A Delsarte–Yudin test of the axes through an eigenspace embedding of the folded 7-cube as a ground state of exp(−2r)/r on ℝP²⁰

N = 64 undirected axes in ℝ²¹ act as classical particles. Two at an angle θ have the distance r = sin θ. The energy E sums exp(−2r)/r over all 2016 pairs, and E₀ is its minimum. The candidate is the axes through the vertices of the folded 7-cube, which is distance-regular with intersection array {7, 6, 5; 1, 2, 3}, projected on the eigenspace 3 of its adjacency matrix and normalized.

Bounds are rounded outwards (lower ones down, upper ones up). Unlike other decimals, differences from a bound (also as percentages) use its printed value.

A vertex has 7, 21, 35 others at graph distances 1, 2, 3. The eigenvalue equation for the inner products t_i at distance i reads 7t₁ = 3, 1 + 6t₂ = 3t₁, 2t₁ + 5t₃ = 3t₂, so they are 3/7, 1/21, −1/7. Their squares sum to 64/21 over all vertices, which confirms the dimension 64/(64/21) = 21. For axes these inner products are squared.

Write exp(−2r)/r as f(t), with t = cos²θ. The zonal polynomials of ℝP²⁰ are P₁ = (21t − 1)/20, P₂ = (575t² − 138t + 3)/440, P₃ = (1305t³ − 675t² + 75t − 1)/704, P₄ = (267003t⁴ − 226548t³ + 54810t² − 3780t + 35)/91520, P₅ = (365893t⁵ − 445005t⁴ + 178002t³ − 26970t² + 1305t − 9)/73216, … Decimals are calculated from unrounded values, and then rounded.
t | partners n | f | P₁ | P₂ | P₃ | P₄ | P₅
1/441 | 21 | 0.135797 | −1/21 | 1189/194481 | −0.0011838 | 0.00029182 | −8.4373×10⁻⁵
1/49 | 35 | 0.139572 | −1/35 | 127/132055 | 479/1294139 | −0.00023158 | 0.00010704
9/49 | 7 | 0.181673 | 1/7 | −177/26411 | −3511/1294139 | 0.00098208 | −8.4311×10⁻⁵
So E/N = ½ Σ n f = 4.50423. The candidate's structure factors S_k = 1 + Σ n P_k are S₁ = 0, S₂ = 113600/101871, S₃ = 0.96910, S₄ = 1.0049, S₅ = 1.0014, so it's a 1-design. Any configuration's S_k are sums of squares, and for h = Σ c_k P_k,
2E/N = 64c₀ − h(1) + Σ n (f − h) + Σ_(k≥1) c_k S_k.
A bound needs h ≤ f and c₁, c₂, … ≥ 0.

Interpolating f at its own 1/441, 1/441, 1/49, 1/49, 9/49, 9/49 gives Newton coefficients 0.135797, 0.204004, 0.225446, 0.226842, 0.263676, 0.304295, and h = 0.146731 + 0.263639 P₁ + 0.313808 P₂ + 0.295721 P₃ + 0.193346 P₄ + 0.0608901 P₅. It proves E₀/N ≥ 4.0583, and misses the candidate by (c₂S₂ + c₃S₃ + c₄S₄ + c₅S₅)/2 ≈ 0.446.

With S₁ = 0 the 63 partners have the mean t = 43/1323, so Jensen's inequality suggests a tangent nearby. At t = 1/30, f = 0.142355 and f′ = 0.21842, so the tangent is h = 0.145475 + 0.208019 P₁. The slack f − h = (t − 1/30)² f⁽²⁾(ξ)/2 is nonnegative, like every derivative of f. Hence E₀/N ≥ (64c₀ − h(1))/2 ≈ (64 × 0.145475 − 0.353494)/2, and
4.4784 ≤ E₀/N ≤ 4.5043.

These bounds differ by 0.0259, which is 22% of the 0.118 saved over random positions. Of the slack, 9.3% comes from t = 1/441, 2.7% from t = 1/49 and 88.0% from t = 9/49. The candidate is not a ground state: numerical descent reaches a verified E/N ≤ 4.4796, which is below the candidate's E/N by 0.0246, or 95% of the gap. So 4.4784 ≤ E₀/N ≤ 4.4796.